Carrying a lower bound's operators from one geometry to the next: 5 electrons in 5 orbitals of H₂B···CH₃···SCH₃ with C1 1.70 Å from B and 3.01 Å from S

The reacting complex H₂B···CH₃···SCH₃, with C1 1.70 Å from B and 3.01 Å from S, in a straight line. Its heavy atoms lie in the xy plane. We keep 5 electrons in 5 atom-centred combinations of ROHF/6-31G orbitals of the doublet, and freeze the other 36. They are 1 = sp(C1→B), 2 = sp(B→C1), 3 = pz(S), 4 = p(S), 5 = pz(B).

Let a_p and b_p remove an up and a down electron from orbital p, and E_pq = a_p†a_q + b_p†b_q. Then H = Σ h_pq E_pq + ½ Σ (pq|rs) (E_pq E_rs − δ_qr E_ps) is defined by these rounded integrals, with h_pq = h_qp and (pq|rs) = (qp|rs) = (rs|pq). Any others are set to zero. That can drop small repulsion integrals, apart from their mean field, which we add to h. With that and the rounding, this H is only a model of the active space. Energies are in millihartree.
h11 = −1394, h22 = −1082, h33 = −1524, h44 = −1532, h55 = −952, h12 = −349, h14 = −38, h24 = −2, h35 = 4
(11|11) = 764, (11|22) = 429, (11|33) = 161, (11|44) = 175, (11|55) = 318, (22|22) = 622, (22|33) = 119, (22|44) = 124, (22|55) = 478, (33|33) = 468, (33|44) = 419, (33|55) = 110, (44|44) = 475, (44|55) = 115, (55|55) = 482
(12|12) = 13, (25|25) = 53, (34|34) = 26
(11|14) = −5, (22|12) = 25, (33|12) = −2, (33|14) = −3, (33|24) = 2, (44|12) = −3, (44|14) = −3, (44|24) = 2, (55|12) = 6

E₀ is the lowest energy of this finite-basis H for 5 electrons with total spin 1/2. ⟨H⟩ is linear in the moments γ_pq = ⟨E_pq⟩ and Γ(pq|rs) = ⟨E_pq E_rs⟩ − δ_qr γ_ps, the spin-free one- and two-electron reduced density matrices (RDMs). As H is real, we can take the state to be real, with γ_pq = γ_qp and Γ(pq|rs) = Γ(rs|pq) = Γ(qp|sr). Minimizing ⟨H⟩ over all values of the moments that meet a chosen set of necessary conditions is a semidefinite program, and gives a lower bound (the variational 2-RDM method, or bootstrap).

Our operators are the excitations E_pq, the triplet excitations M_pq = √6 b_p†a_q, the singlet pairs S_pq = b_q a_p + b_p a_q, the triplet pairs T_pq = √6 a_q a_p, the hole pairs S† and T†, and c_p = √2 a_p and c†. The square roots only clear fractions. Averaging a state over all directions of its spin leaves γ and Γ unchanged, so we always do so, for trial states too. Then γ and Γ determine the averages of our operators' products. Normal ordering gives
⟨E_pq†E_rs⟩ = δ_pr γ_qs + Γ(qp|rs)
⟨M_pq†M_rs⟩ = 3δ_pr γ_qs − Γ(qp|rs) − 2Γ(qs|rp)
⟨S_pq†S_rs⟩ = Γ(pr|qs) + Γ(ps|qr)
For holes, add 2δ_pq w_rs + 2δ_rs w_pq − δ_ps w_rq − δ_rq w_ps to each Γ(pq|rs), where w = δ − γ.

The N-representability conditions that we impose are:
- Sum rules, two for the number of electrons and one for the total spin: Σ γ_pp = 5, Σ_r Γ(pq|rr) = 4γ_pq and Σ Γ(pq|qp) = −4.
- Box bounds: 0 ≤ γ_pp ≤ 2, 0 ≤ Γ(pp|qq) ≤ 4, and any other γ is within ±1 and Γ within ±2.
- ⟨A†A⟩ ≥ 0 for each single operator A above.
- The square O†O has ⟨O†O⟩ ≥ 0 for every real combination O of the operators in a chosen basis, so that their moment matrix ⟨A†B⟩ is positive semidefinite. It has a block for each type of operator, and the constant 1 counts as type E. Complete blocks give the P (S, T), Q (S†, T†) and G (E, M) conditions.

This H is small enough to diagonalize, so we do that first. To make a trial state, we take the main kets of the exact lowest state, and optimize and round their amplitudes. This trial state, which we don't normalize, gives an upper bound. In its kets, pq creates the singlet pair a_p†b_q† + a_q†b_p†, pp creates a_p†b_p†, and a lone p creates a_p†.
ψ = 50|12 33 4⟩ + 49|11 33 4⟩ + 35|22 33 4⟩ − 5|33 44 1⟩ − 4|33 44 2⟩ − 3|11 33 2⟩ + 2|22 33 1⟩ − 2|33 55 4⟩
Its energy is U ≈ −5055.974, and its correlation energy, counted from the determinant of its most occupied natural orbitals, is 12.9. The orbitals hold 1.13, 0.86, 2.00, 1.00 and 0.00 electrons, each rounded separately. By the gap we mean U minus the lower bound, and by a gain or loss a rise or fall of the lower bound. We also solve with complete blocks beforehand, and use that bound and E₀ to judge our progress and decide when to stop.

We start from 25 operators, and add 8 by a quick search that, after each solve, takes the candidate with the highest estimated gain per operator. That gives this basis:
Complete blocks: M
Block E: E11, E12, E22, E33, E44, E55
Block S†: S33†, S44†
The bound is then −5072.07.

At each step we look for single operators or small groups that would rule out the current minimizer, and shortlist them, mainly by cheap estimates that use ψ. We try each candidate by solving again, and keep the one that raises the bound most per operator. Those that we show or work through are picked afterwards: the winner, and a sample that favours large gains and violations. Choices are made before rounding, and ties or very near ties are broken arbitrarily. Gains, losses and computed bounds follow from the rounded gaps, so a very small gain or loss shows as zero. Moments, matrix entries, weights and other diagnostics are each rounded from unrounded values, so they can disagree in the last digits, or show as zero when small. Numbers are computed in floating point unless they are called proved. Proved bounds are rounded outwards, and the windows between them come from the printed numbers, as do percentages. By the minimizer we mean the optimal moments, taken near their analytic centre if they aren't unique.

In tables, O combines the new operators, and perhaps some already in the basis, so that its square has a negative average at the minimizer.

Steps 1 to 7, showing only what we keep:
step | gap | add | O | ⟨O†O⟩ | in ψ | gain
1 | 16.10 | E41 | E44 − 0.5 E11 − 0.5 E22 − 0.4 E41 | −0.057 | 0.044 | 5.96
2 | 10.14 | E14 | E44 − 0.6 E11 − 0.6 E22 + 0.5 E14 | −0.079 | 0.11 | 4.60
3 | 5.54 | E21 | E22 − 0.9 E11 + 0.9 E12 − 0.7 E21 | −0.054 | 0.0017 | 2.39
4 | 3.15 | S22, S55 | S55 + 0.2 S22 | −0.030 | 0.012 | 1.65
5 | 1.495 | S11† | S44† + 0.3 S11† | −0.059 | 0.061 | 0.348
6 | 1.147 | S14† | S44† + 0.2 S14† | −0.012 | 0.0029 | 0.191
7 | 0.956 | T12, T14 | T12 + 0.06 T14 | −0.0070 | 0.00038 | 0.286

With 9 operators added, the gap is 0.670. We stop here, and accept this gap against the 0.246 that complete blocks would leave. We try removing each operator in turn, and drop M13, M15, M23, M32, M43, M51, M52 and M54, which add little. The gap is then 0.692.

The dual solution is a certificate: it writes ⟨H⟩ as the bound plus nonnegative terms, such as weighted squares. A term's slack is its value in ψ, so the slacks add up to the gap and show where the bound, or ψ, falls short. In a tight certificate, an operator's square can therefore have a large weight only if the operator nearly annihilates ψ. A certificate's split into squares isn't unique, so squares that we quote in different places can come from different splits.

The sum-of-squares certificate for the conditions that we chose, rounded to rational numbers and verified in exact arithmetic, proves E₀ ≥ −5056.666. These are some of its main squares:
weight | operator | slack
259 | E22 − 0.41 E44 − 0.41 E33 + 0.37 E12 + … | 0.09
223 | E11 − 0.5 E12 + 0.34 E21 − 0.33 E33 + … | 0.13
63 | M12 + 0.57 M22 − 0.48 M11 − 0.37 M21 + … | 0.06
33 | M21 − 0.72 M22 + 0.25 M11 + 0.08 M14 + … | 0.03
To see why E22 and E33 go together, note that E22|12 33 4⟩ = 0.5 E33|12 33 4⟩. So this ket of ψ is annihilated by E22 − 0.5 E33. Its square averages to 0.42 in ψ, against 1.1 for E22 alone.
The operator E11 − 1.2 E12 takes an electron from the antibonding combination of sp(C1→B) and sp(B→C1), φ1 − 1.2φ2 (where φ_p is orbital p), which holds only 0.019 electrons. So its square averages to only 0.072 in ψ, against 1.7 for E11 alone.
The operator M12 − 0.9 M11 takes an electron from the antibonding combination of sp(B→C1) and sp(C1→B), φ2 − 0.9φ1, which holds only 0.019 electrons. So its square averages to only 0.072 in ψ, against 0.85 for M12 alone.

With the trial state, we have proved −5056.666 ≤ E₀ ≤ −5055.973, a window of 0.693, or 5.4% of ψ's correlation energy. Our earlier diagonalization gave E₀ ≈ −5056.138, so the lower bound is off by 0.528 and the upper by 0.165.

The next geometry: 5 electrons in 5 orbitals of H₂B···CH₃···SCH₃ with C1 2.01 Å from B and 2.22 Å from S. The orbitals are now 1 = p(C1), 2 = sp(B), 3 = pz(S), 4 = p(S), 5 = pz(B). We number each geometry's orbitals to match the last as well as we can, by their names, integrals and mean-field density, and carry each operator over by those numbers. H now has these integrals:
h11 = −1431, h22 = −1072, h33 = −1589, h44 = −1596, h55 = −932, h12 = 194, h14 = 135, h24 = −18, h35 = 9
(11|11) = 683, (11|22) = 353, (11|33) = 220, (11|44) = 259, (11|55) = 266, (22|22) = 574, (22|33) = 136, (22|44) = 149, (22|55) = 458, (33|33) = 467, (33|44) = 415, (33|55) = 122, (44|44) = 467, (44|55) = 132, (55|55) = 483
(12|12) = 9, (14|14) = 3, (25|25) = 47, (34|34) = 27
(11|12) = 19, (11|14) = 4, (11|24) = 4, (22|12) = −10, (22|14) = −2, (22|24) = 6, (33|12) = 3, (33|14) = 4, (33|24) = 4, (44|12) = 4, (44|14) = 3, (44|24) = 5, (55|14) = −2, (55|24) = 4, (55|35) = 2

As before, we first diagonalize H, solve with complete blocks, and make a trial state:
ψ = 50|11 33 4⟩ − 50|12 33 4⟩ + 37|22 33 4⟩ − 32|33 44 2⟩ + 24|33 44 1⟩ + 21|14 33 2⟩ − 20|11 33 2⟩ − 11|22 33 1⟩ − 2|11 35 4⟩ − 2|33 55 4⟩ − 2|35 44 1⟩ + |12 35 4⟩ + |35 44 2⟩
Its energy is U ≈ −4892.675, and its correlation energy, counted from the determinant of its most occupied natural orbitals, is 26. The orbitals hold 1.04, 0.89, 2.00, 1.08 and 0.00 electrons, each rounded separately.

With the same 34 operators, the bound is −4901.12 and the gap is 8.44. This is what removing some of them would lose, for the last H and for this one:
operator | loss before | loss now
M34 | 0.111 | 0.16
M44 | 0.763 | 15.81
M45 | 7.99 | 0.00
M53 | 7.82 | 15.59
S22 | 105.4 | 93.5
S55 | 105.4 | 93.5

Steps 1 and 2, showing only what we keep:
step | gap | add | O | ⟨O†O⟩ | in ψ | gain
1 | 8.44 | E35 | E35 + 0.6 E22 + 0.4 E21 | −0.14 | 0.066 | 0.55
2 | 7.89 | E53 | E11 − 0.86 E33 + 0.85 E22 + 0.3 E14 − 0.2 E41 + 0.07 E53 | −0.0065 | 0.027 | 0.45

If a square averages to −v at the minimizer, forcing it up to zero should raise the bound by about kv²/2, where k is its stiffness. A new operator often gains more than that, since it allows other squares too. One extra solve gives the stiffness of every square: 1/k = gᵀ(∇²Φ)⁻¹g, where g is the gradient of that average with respect to the independent moments, and Φ = −μ Σ log det is the interior-point solver's barrier, summed over the blocks and scalar inequalities, at the central path's point with μ = gap/200.

Step 3. The gap is 7.44. We try 28 candidates, and show 9.
Terms with most slack, taking at most one from each block: the square of M11 − 0.72 M41 + 0.45 M14 + 0.38 M22 + … with weight 19 has 1.8; the square of E22 + 0.58 E11 − 0.51 E44 − 0.46 E33 + … with weight 160 has 1.4.
(a) The minimizer has Γ(24|33) = 0.184 (0.08 in ψ; coefficient 8 in ⟨H⟩, counting every term with this moment), γ22 = 0.875, γ24 = 0.046, γ44 = 1.124, Γ(22|33) = 1.733, Γ(23|32) = −0.87, Γ(23|34) = −0.086, Γ(33|44) = 2.196 and Γ(34|43) = −1.10. For O = M32 + 0.8 M34,
⟨O†O⟩ = [3γ22 − 2Γ(22|33) − Γ(23|32)] + 0.64[3γ44 − 2Γ(33|44) − Γ(34|43)] + 1.6[3γ24 − Γ(23|34) − 2Γ(24|33)] = 0.029 + 0.051 − 0.230 = −0.150, against 0.004 in ψ.
Adding M32 would give the enlarged matrix the lowest eigenvalue −0.13, whose eigenvector's square has stiffness 9.4, which suggests a gain of 0.08. It gains 0.19.
(b) The minimizer has Γ(14|14) = 0.03 (0.09 in ψ; coefficient 3 in ⟨H⟩) and γ44 = 1.12 (1.08 in ψ). For A = S11†, B = S44†, C = S14† and D = S12†,
⟨A†A⟩ = 4 − 4γ11 + 2Γ(11|11) = 0.66
⟨A†B⟩ = 2Γ(14|14) = 0.061, ⟨B†B⟩ = 4 − 4γ44 + 2Γ(44|44) = 0.11
⟨A†C⟩ = −2γ14 + 2Γ(11|14) = 0.478, ⟨B†C⟩ = −2γ14 + 2Γ(14|44) = 0.246, ⟨C†C⟩ = 2 − γ11 − γ44 + Γ(11|44) + Γ(14|41) = 0.74
⟨A†D⟩ = −2γ12 + 2Γ(11|12) = 0.77, ⟨B†D⟩ = 2Γ(14|24) = 0.08, ⟨C†D⟩ = −γ24 + Γ(11|24) + Γ(12|41) = 0.26, ⟨D†D⟩ = 2 − γ11 − γ22 + Γ(11|22) + Γ(12|21) = 1.17
So O = A + B − 0.7C − 0.5D has ⟨O†O⟩ = −0.13, against 0.069 in ψ.
Adding S12† would give eigenvalue −0.053 and stiffness 44, so we expect 0.06. It gains 0.49.
Gains from other candidates: E24 → 0.12; E42 → 0.28; S11 → 0.00; S22† → 0.12; T15 and T25 → 0.03; T13† and T34† → 0.62; T23† and T34† → 0.05.
We keep S12†, which puts a singlet pair into p(C1) and sp(B).

Step 4. The gap is 6.95. We try 27 candidates, and show 7.
(a) The minimizer has Γ(24|33) = 0.18 (0.08 in ψ; coefficient 8 in ⟨H⟩) and Γ(12|33) = −1.58 (−1.65 in ψ; coefficient 6 in ⟨H⟩). For A = M32, B = M34 and C = M31,
⟨A†A⟩ = 3γ22 − 2Γ(22|33) − Γ(23|32) = 0.03
⟨A†B⟩ = 3γ24 − Γ(23|34) − 2Γ(24|33) = −0.10, ⟨B†B⟩ = 3γ44 − 2Γ(33|44) − Γ(34|43) = 0.08
⟨A†C⟩ = 3γ12 − 2Γ(12|33) − Γ(13|32) = −0.06, ⟨B†C⟩ = 3γ14 − Γ(13|34) − 2Γ(14|33) = −0.06, ⟨C†C⟩ = 3γ11 − 2Γ(11|33) − Γ(13|31) = 0.05
So O = A + 0.8B + 0.7C has ⟨O†O⟩ = −0.21, against 0.002 in ψ.
Adding M32 would give eigenvalue −0.10 and stiffness 14, so we expect 0.07. It gains 0.25.
(b) The minimizer has Γ(24|33) = 0.18 (0.08 in ψ; coefficient 8 in ⟨H⟩) and Γ(11|11) = 0.36 (0.42 in ψ). For A = E11, B = E42, C = E33 and D = E22,
⟨A†A⟩ = γ11 + Γ(11|11) = 1.373
⟨A†B⟩ = Γ(11|24) = −0.102, ⟨B†B⟩ = γ22 + Γ(24|42) = 0.195
⟨A†C⟩ = Γ(11|33) = 1.999, ⟨B†C⟩ = Γ(24|33) = 0.175, ⟨C†C⟩ = γ33 + Γ(33|33) = 3.921
⟨A†D⟩ = Γ(11|22) = 0.636, ⟨B†D⟩ = Γ(22|24) = 0.052, ⟨C†D⟩ = Γ(22|33) = 1.741, ⟨D†D⟩ = γ22 + Γ(22|22) = 1.07
So O = A + B − 0.9C + 0.8D has ⟨O†O⟩ = −0.095, against 0.073 in ψ.
Adding E42 would give eigenvalue −0.063 and stiffness 1.9, so we expect less than 0.01. It gains 0.44.
Gains from other candidates: E24 → 0.25; M15 → 0.11; T24 → 0.02; T13† and T34† → 0.74; T23† and T34† → 0.04.
We keep E42, which moves an electron from sp(B) to p(S).

Step 5. The gap is 6.51. We try 27 candidates, and show 10.
(a) The minimizer has Γ(24|53) = 0.07 (0.00 in ψ; coefficient 0 in ⟨H⟩) and γ35 = −0.14 (−0.04 in ψ; coefficient 18 in ⟨H⟩). For A = E35, B = E24, C = E14 and D = E33,
⟨A†A⟩ = γ55 + Γ(35|53) = 0.026
⟨A†B⟩ = Γ(24|53) = 0.075, ⟨B†B⟩ = γ44 + Γ(24|42) = 0.42
⟨A†C⟩ = Γ(14|53) = 0.025, ⟨B†C⟩ = Γ(14|42) = 0.48, ⟨C†C⟩ = γ44 + Γ(14|41) = 0.98
⟨A†D⟩ = γ35 + Γ(33|35) = −0.27, ⟨B†D⟩ = Γ(24|33) = 0.05, ⟨C†D⟩ = Γ(14|33) = −0.91, ⟨D†D⟩ = γ33 + Γ(33|33) = 3.93
So O = A − 0.6B + 0.4C + 0.2D has ⟨O†O⟩ = −0.075, against 0.040 in ψ.
Adding E24 would give eigenvalue −0.086 and stiffness 6.9, so we expect 0.03. It gains 0.62.
(b) The minimizer has Γ(25|25) = −0.028 (−0.011 in ψ; coefficient 47 in ⟨H⟩), Γ(22|22) = 0.191 (0.213 in ψ), Γ(15|25) = 0 (0.017 in ψ; coefficient 0 in ⟨H⟩), Γ(11|22) = 0.64, Γ(12|21) = 0.44, Γ(12|22) = −0.330 and Γ(55|55) = 0.004. For O = S22 + 0.9 S55 + 0.6 S12,
⟨O†O⟩ = 2Γ(22|22) + 1.62Γ(55|55) + 0.36[Γ(11|22) + Γ(12|21)] + 3.6Γ(25|25) + 2.4Γ(12|22) + 2.16Γ(15|25) = 0.382 + 0.006 + 0.389 − 0.101 − 0.792 + 0.000 = −0.116, against 0.011 in ψ.
Adding S12 would give eigenvalue −0.054 and stiffness 0.017, so we expect less than 0.01. It gains 0.11.
Gains from other candidates: M15 → 0.08; M32 → 0.00; M54 → 0.05; S11 → 0.00; S12, S14 and S44 → 0.40; T15, T25 and T45 → 0.10; T13†, T23† and T34† → 0.86; T13† and T34† → 0.80.
We keep E24, which moves an electron from p(S) to sp(B). The new certificate has E24 in the square of E11 − 0.72 E33 + 0.5 E14 − 0.5 E24 + 0.42 E22 + …, with weight 22, and its cross terms with E24 supply −9.0 of the coefficient −36 of γ24 in ⟨H⟩.

Step 6, showing only what we keep:
step | gap | add | O | ⟨O†O⟩ | in ψ | gain
6 | 5.89 | S24† | S24† − 0.9 S44† − 0.3 S11† | −0.067 | 0.0091 | 0.72

Step 7. The gap is 5.17. We try 32 candidates, and show 6.
Terms with most slack: the square of E22 + 0.61 E55 − 0.51 E44 − 0.36 E12 + … with weight 153 has 1.2; the square of M11 − 0.8 M21 + 0.8 M12 − 0.36 M33 + … with weight 27 has 1.2.
Gains from some candidates: E15 and E45 → 0.01; E25 and E45 → 0.09; M13, M51 and M52 → 0.00; M32 → 0.01; S11 → 0.00; T23, T25 and T45 → 0.02.
A larger group can help where its members can't. So when progress is slow, we may also add many of a block's operators at once, and repeatedly drop those that the certificate needs least. Of the groups along the way that are small enough for one step (never over 14) and keep over 15% of the gain that the pruning starts with, we take the one that gains most per operator. Blocks that are hardly violated or lack fewer than four operators are left out. A dash means that the operators added gain too little to be worth pruning, or that pruning left no such group.
block | lowest eigenvalue if complete | missing operators | gain from all | group left by pruning | its gain | per operator
E | −0.024 | 13 | 0.52 | 1, E31, E32, E34 | 0.09 | 0.023
M | −0.012 | 8 | 0.03 | – | – | –
S | −0.069 | 13 | 1.58 | S11, S12, S24, S44 | 1.02 | 0.26
S† | −0.0091 | 9 | 0.06 | – | – | –
T | −0.016 | 8 | 0.04 | – | – | –
T† | −0.026 | 10 | 0.11 | – | – | –
We keep S11, S12, S24 and S44.

With 10 operators added, the gap is 4.15. We stop here, and accept this gap against the 2.327 that complete blocks would leave. We try removing each operator in turn, and drop 9 that add little. We keep these, with a gap of 4.20:
Block E: E11, E12, E14, E21, E22, E24, E33, E35, E41, E42, E44, E53, E55
Block M: M11, M12, M14, M21, M22, M24, M33, M41, M42, M55
Block S: S11, S12, S22, S24, S44, S55
Block S†: S11†, S12†, S14†, S24†, S33†, S44†

The sum-of-squares certificate for the conditions that we chose, rounded to rational numbers and verified in exact arithmetic, proves E₀ ≥ −4896.89. These are some of its main squares:
weight | operator | slack
166 | E22 + 0.61 E55 − 0.5 E44 − 0.34 E33 + … | 0.97
99 | E11 − 0.37 E33 + 0.37 E12 − 0.27 E55 + … | 0.21
41 | S11 − 0.64 S24 − 0.5 S22 + 0.35 S12 + … | 0.25
33 | M11 − 0.79 M21 + 0.75 M12 − 0.58 M41 + … | 0.80
Note that E22|12 33 4⟩ = 0.5 E33|12 33 4⟩. So this ket of ψ is annihilated by E22 − 0.5 E33. Its square averages to 0.33 in ψ, against 1.1 for E22 alone.

With the trial state, we have proved −4896.89 ≤ E₀ ≤ −4892.67, a window of 4.22, or 16% of ψ's correlation energy. Our earlier diagonalization gave E₀ ≈ −4893.02, so the lower bound is off by 3.87 and the upper by 0.35.

Here is a summary, with the gap that each H has if we give it the final basis, or complete blocks:
C1–B minus C1–S in Å | gap at first | added | dropped | kept | gap then | with the final basis | with complete blocks
−1.31 | 16.10 | 9 | 8 | 34 | 0.692 | 0.669 | 0.246
−0.21 | 8.44 | 10 | 9 | 35 | 4.20 | 4.20 | 2.327